Delsarte–Yudin bounds for 57 quaternionic lines on ℍP² with the inverse-cube repulsion 1/r³

N = 57 lines in quaternionic 3-space act as classical particles. Unit vectors x and y have the distance r = √(1 − |⟨x,y⟩|²). The energy E sums 1/r³ over all 1596 pairs, and E₀ is its minimum.

Bounds are rounded outwards (lower ones down, upper ones up). Gaps come from the printed bounds, and shares of the gap are rounded so that they add up.

With t = |⟨x,y⟩|², a pair has f(t) = 1/(1 − t)^(3/2). The zonal polynomials of ℍP² are P₁ = (3t − 1)/2, P₂ = (28t² − 21t + 3)/10, P₃ = (30t³ − 36t² + 12t − 1)/5, P₄ = (99t⁴ − 165t³ + 90t² − 18t + 1)/7, … By the addition theorem, each structure factor S_k = 1 + (2/57) Σ_pairs P_k(t) is a sum of squares. For h = Σ c_k P_k,
E = 1624.5 c₀ − 28.5 h(1) + Σ_pairs (f − h) + 28.5 Σ_(k≥1) c_k S_k,
so E₀ ≥ 1624.5 c₀ − 28.5 h(1) if h ≤ f and c₁, c₂, … ≥ 0.

Where should h touch f? The uniform moments are ⟨t^j⟩ = 1/3, 1/7, 1/14, 5/126, … If S₁ to S_m vanished, a particle's 56 partners would have Σ t^j = 57⟨t^j⟩ − 1 = 18, 50/7, 43/14, 53/42, … up to j = m. Rule m, the Gauss or Radau quadrature for these sums, puts w partners at each root t of a polynomial. As f's derivatives are nonnegative, its Hermite interpolant there is an h ≤ f. Each has c_k ≥ 0, and proves E₀ ≥ 28.5 Σ w f. The last column is the rule's own 1 + Σ w P_(m+1)(t), which no real configuration can make negative. All entries are calculated from the unrounded t and w.
m | polynomial | t (w) | f(t) | lower bound | S_(m+1)
1 | 28t − 9 | 9/28 (56) | 1.789 | 2855 | −3.8
2 | t(63t − 25) | 0 (10.64), 0.397 (45.36) | 1.000, 2.135 | 3062.8 | −1.4
3 | 196t² − 112t + 11 | 0.126 (21.74), 0.445 (34.26) | 1.224, 2.421 | 3122.6 | 1.3
At m = 4, the rule has a root outside (0, 1). Rule 3 has S₅ = 1.7, S₆ = 0.48, S₇ = 0.96, S₈ = 1.2, S₉ = 0.94, and nothing negative up to k = 16, so by duality those degrees add nothing.

For an explicit h of degree 3, round the nodes to 0.15, 0.15, 0.45, 0.45 (doubled where h is tangent). Calculated unrounded and shown to 5 decimals, f's divided differences are
order 0: 1.27606, 1.27606, 2.45164, 2.45164
order 1: 2.25187, 3.91858, 6.68628
order 2: 5.55569, 9.22566
order 3: 12.23323
h = 1.27606 + 2.25187(t − 0.15) + 5.55569(t − 0.15)² + 12.23323(t − 0.15)²(t − 0.45)
= 0.93942 + 2.5119t − 3.61923t² + 12.23323t³
= 2.13349 + 3.94273 P₁ + 3.95023 P₂ + 2.03887 P₃.
Here f − h = (t − 0.15)²(t − 0.45)² f⁽⁴⁾(ξ)/24 ≥ 0, h(1) = 12.06532 and E₀ ≥ 3121.

The best of 1000 numerical descents has, numerically, 57 inequivalent sites, with t from 0.005 to 0.541. Its verified energy gives 3122.6 ≤ E₀ ≤ 3133.2. Random positions average 3648.0, so the correlation energy (the amount that the upper bound saves) is 514.8. Relative to the correlation energy, the gap is 54% at degree 1, 14% at 2 and 2.1% at 3.

Of the remaining gap of 10.6, Σ (f − h) supplies 83.4% (all shares are uncertified, and from unrounded values). Here the trial's pairs are assigned to the relaxed optimum's nearest shell in t:
r | partners, relaxed | partners, trial | share of gap
0.745 | 34.3 | 34.18 | 51.6%
0.935 | 21.7 | 21.82 | 31.8%
The S_k supply 16.6%. Forbidding P_k at degree 3 adds the last column to the relative gap. A 0 means zero within the solvers' tolerance.
k | c_k | relaxed S_k | trial S_k | share of gap | loss
1 | 3.90 | 0 | 4.8×10⁻⁵ | 0.1% | 239%
2 | 3.87 | 0 | 0.0012 | 1.2% | 52%
3 | 1.88 | 0 | 0.030 | 15.3% | 12%

No slack term can exceed the gap, so a ground state has every r ≥ 0.37 (by interval bounds on the last f − h; the trial's least is 0.678) and S₁ ≤ 10.6/(28.5c₁) ≤ 0.096.